Density-matrix bounds for the hydrazine radical cation (H₂NNH₂⁺) as the N1–N2 bond stretches, (5e, 4o)

The model geometry is planar D2h, with these bond lengths in Å: N1–N2 1.30; N1–H1, N1–H2, N2–H3, N2–H4 1.02. Angle: H1–N1–N2 120°. From there N1–N2 is set to r = 1.1, 1.3, 1.6, 1.9, 2.2, 2.6 and 3.2 Å, the pieces moving rigidly. At each point H is the Coulomb Hamiltonian of 5 electrons in the 4 natural orbitals of a ²B₂g CASSCF/def2-SVP solution, with 6 inner orbitals (2 ag, 1 b₃g, 2 b₁u, 1 b₂u) kept full. The orbitals are instead those of ²B₁u at 2.2, 2.6 and 3.2 Å. This finite model is defined by its integrals in double precision, and its lower bounds say nothing about the continuum.

Orbitals at 1.3 Å (D2h labels; main atomic weights):
1 (b₃u): π(N1–N2); N 2p 100%
2 (ag): σ(N1–N2); N 2p 84%, N 2s 12%
3 (b₂g): π*(N1–N2); N 2p 99%
4 (b₁u): σ*(N1–N2); N 2p 67%, N 2s 31%

E(r) is H's lowest doublet eigenvalue, in millihartree (mEh) from −110.837 hartree. The correlation energy will mean its depth below Φ, the high-spin determinant of these orbitals with most weight in that state. How do the lower bounds hold up along this path, and what do they prove about its shape?

Energy bounds are rounded outwards (lower ones down, upper ones up). The gaps and percentages that follow come from the printed numbers, and are rounded up where marked ≤.

⟨H⟩ is linear in the one- and two-electron density matrices (the moments), so its minimum under conditions that every state obeys is a lower bound, here certified in interval arithmetic. The minimizing moments are called the optimum. With annihilators a, occupations n = a†a and their total N, ⟨B†B⟩ ≥ 0 for any linear combination B of monomials aa (D), a†a† (Q) or a†a (G). For aaa (T1) or a†aa (T2), the three-electron terms cancel in ⟨B†B + BB†⟩ ≥ 0. With S_z = S = 1/2, the sum rules are ⟨X(N↑ − 3)⟩ = ⟨X(N↓ − 2)⟩ = ⟨XS₊⟩ = 0 for X = 1 or a†a.

Full CI gives the trial state Ψ, which is numerically exact, so the gaps below are the lower bounds' own slack.
r | state | natural occupations | weight of Φ | correlation energy | E ≤
1.1 Å | ²B₂g | 1.99 1.99 1.00 0.01 | 0.99 | 22.4 | 47.478
1.3 Å | ²B₂g | 1.99 1.98 1.01 0.02 | 0.98 | 36.4 | −36.491
1.6 Å | ²B₂g | 1.96 1.94 1.03 0.07 | 0.95 | 64.8 | 17.036
1.9 Å | ²B₂g | 1.92 1.88 1.07 0.14 | 0.90 | 98.6 | 98.568
2.2 Å | ²B₁u | 1.97 1.27 1.03 0.73 | 0.62 | 204 | 134.010
2.6 Å | ²B₁u | 1.95 1.13 1.05 0.87 | 0.54 | 245 | 155.04
3.2 Å | ²B₁u | 1.88 1.12 1.04 0.96 | 0.46 | 282 | 181.9
At 2.6 Å and 3.2 Å, Φ is a poor reference. It may lie well above the Hartree–Fock determinant, which would make the relative gaps there look smaller.

Lower bounds, with each gap as a share of the correlation energy:
r | DQ | DQG | DQG+T1 | DQG+T1+T2
1.1 Å | 22.2 (113%) | 47.358 (0.54%) | 47.477 (≤ 0.0045%) | 47.477 (≤ 0.0045%)
1.3 Å | −81.4 (123%) | −36.960 (1.3%) | −36.492 (≤ 0.0028%) | −36.492 (≤ 0.0028%)
1.6 Å | −76.3 (144%) | 14.52 (3.9%) | 17.035 (≤ 0.0016%) | 17.035 (≤ 0.0016%)
1.9 Å | −61.8 (163%) | 89.83 (8.9%) | 94.16 (4.5%) | 98.567 (≤ 0.0011%)
2.2 Å | −106 (118%) | 121.44 (6.2%) | 125.16 (4.3%) | 132.164 (0.90%)
2.6 Å | −154 (126%) | 127.5 (11%) | 132.7 (9.1%) | 140.33 (6.0%)
3.2 Å | −195 (134%) | 127.0 (19%) | 131.6 (18%) | 135.5 (16%)
mean seconds | 0.02 | 0.04 | 0.05 | 0.1

Next is the DQG optimum, uncertified. An eigenvalue is the least value of a condition's mean square over B with coefficients of norm 1 (– if above −10⁻⁵). At 2.6 Å and 3.2 Å another doublet is so close that the optimum may resemble a mixture of states.
r | DQG gap | largest difference from Ψ's occupations | T1 eigenvalue | T2 eigenvalue | gap closed by T1
1.1 Å | 0.120 | 0.0002 | −0.00019 | −0.00033 | 99.2%
1.3 Å | 0.469 | 0.0010 | −0.00058 | −0.00087 | 99.8%
1.6 Å | 2.516 | 0.0081 | −0.0034 | −0.0038 | 99.96%
1.9 Å | 8.738 | 0.043 | −0.015 | −0.020 | 50%
2.2 Å | 12.57 | 0.15 | −0.038 | −0.047 | 30%
2.6 Å | 27.54 | 0.27 | −0.070 | −0.094 | 19%
3.2 Å | 54.9 | 0.31 | −0.086 | −0.086 | 8.4%

At 1.3 Å, Ψ has the leading weights |2210⟩ 0.982, |1121⟩ 0.012, |2012⟩ 0.0058 (digits are occupations of that point's natural orbitals, in order). The DQG optimum violates T1, for example on orbitals 1 [π(N1–N2)], 2 [σ(N1–N2)], 3 [π*(N1–N2)] and 4 [σ*(N1–N2)]. Take B₁ = a₄↓a₄↑a₃↓ and B₂ = a₄↓a₂↑a₁↓ (braces are anticommutators).
rounded mean of | Ψ | DQG
{B₁†, B₁} = n₃↓n₄↑n₄↓ + (1−n₃↓)(1−n₄↑)(1−n₄↓) = 1 − n₃↓ − n₄↑ − n₄↓ + n₃↓n₄↑ + n₃↓n₄↓ + n₄↑n₄↓ | 0.9818 | 0.9816
{B₂†, B₂} = n₁↓n₂↑n₄↓ + (1−n₁↓)(1−n₂↑)(1−n₄↓) | 0.0072 | 0.0072
{B₁†, B₂} = [n₄↓ + (1−n₄↓)]a†₃↓a†₄↑a₂↑a₁↓ = a†₃↓a†₄↑a₂↑a₁↓ | −0.0839 | −0.0857
In the last column the cross term's size exceeds the Cauchy–Schwarz limit √(0.9816×0.0072) = 0.0841. For B = B₁ + 11B₂, ⟨B†B + BB†⟩ = 0.9816 + 121×0.0072 − 22×0.0857 = −0.0326, against 0.0072 in Ψ. Alone, this 2×2 block gives E ≥ −36.919, closing 8.7% of the gap.

At 3.2 Å, where the DQG gap is largest in mEh, Ψ has the leading weights |2120⟩ 0.458, |2102⟩ 0.419, |1211⟩ 0.123. The DQG optimum violates T1, for example on orbitals 1 [σ(N1–N2)], 2 [σ*(N1–N2)], 3 [π(N1–N2)] and 4 [π*(N1–N2)]. Take B₁ = a₄↓a₄↑a₂↓, B₂ = a₃↓a₃↑a₂↓ and B₃ = a₄↑a₃↓a₁↓.
rounded mean of | Ψ | DQG
{B₁†, B₁} = n₂↓n₄↑n₄↓ + (1−n₂↓)(1−n₄↑)(1−n₄↓) = 1 − n₂↓ − n₄↑ − n₄↓ + n₂↓n₄↑ + n₂↓n₄↓ + n₄↑n₄↓ | 0.458 | 0.424
{B₂†, B₂} = n₂↓n₃↑n₃↓ + (1−n₂↓)(1−n₃↑)(1−n₃↓) | 0.419 | 0.209
{B₃†, B₃} = n₁↓n₃↓n₄↑ + (1−n₁↓)(1−n₃↓)(1−n₄↑) | 0.018 | 0.141
{B₁†, B₂} = [n₂↓ + (1−n₂↓)]a†₄↑a†₄↓a₃↓a₃↑ = a†₄↑a†₄↓a₃↓a₃↑ | −0.438 | −0.282
{B₁†, B₃} = −[n₄↑ + (1−n₄↑)]a†₂↓a†₄↓a₃↓a₁↓ = −a†₂↓a†₄↓a₃↓a₁↓ | −0.090 | 0.133
{B₂†, B₃} = −[n₃↓ + (1−n₃↓)]a†₂↓a†₃↑a₄↑a₁↓ = −a†₂↓a†₃↑a₄↑a₁↓ | 0.086 | 0.059
For B = B₁ + B₂ − B₃, the last column gives ⟨B†B + BB†⟩ = 0.424 + 0.209 + 0.141 − 2×0.282 − 2×0.133 − 2×0.059 = −0.174, against 0.027 in Ψ. Alone, this 3×3 block gives E ≥ 127.8, closing 1.5% of the gap.

One point's lower bound and another's upper bound enclose E(3.2 Å) − E(1.3 Å), which the trial energies put at 218.391.
conditions | at least | at most | width over that
DQG | 127.0 − (−36.491) = 163.491 | 181.9 − (−36.960) = 218.86 | 25%
DQG+T1 | 131.6 − (−36.491) = 168.091 | 181.9 − (−36.492) = 218.392 | 23%
DQG+T1+T2 | 135.5 − (−36.491) = 171.991 | 181.9 − (−36.492) = 218.392 | 21%
DQG proves that 1.3 Å is the lowest of these points in this orbital space, whereas DQ cannot rule out 1.6 Å, 1.9 Å, 2.2 Å, 2.6 Å or 3.2 Å.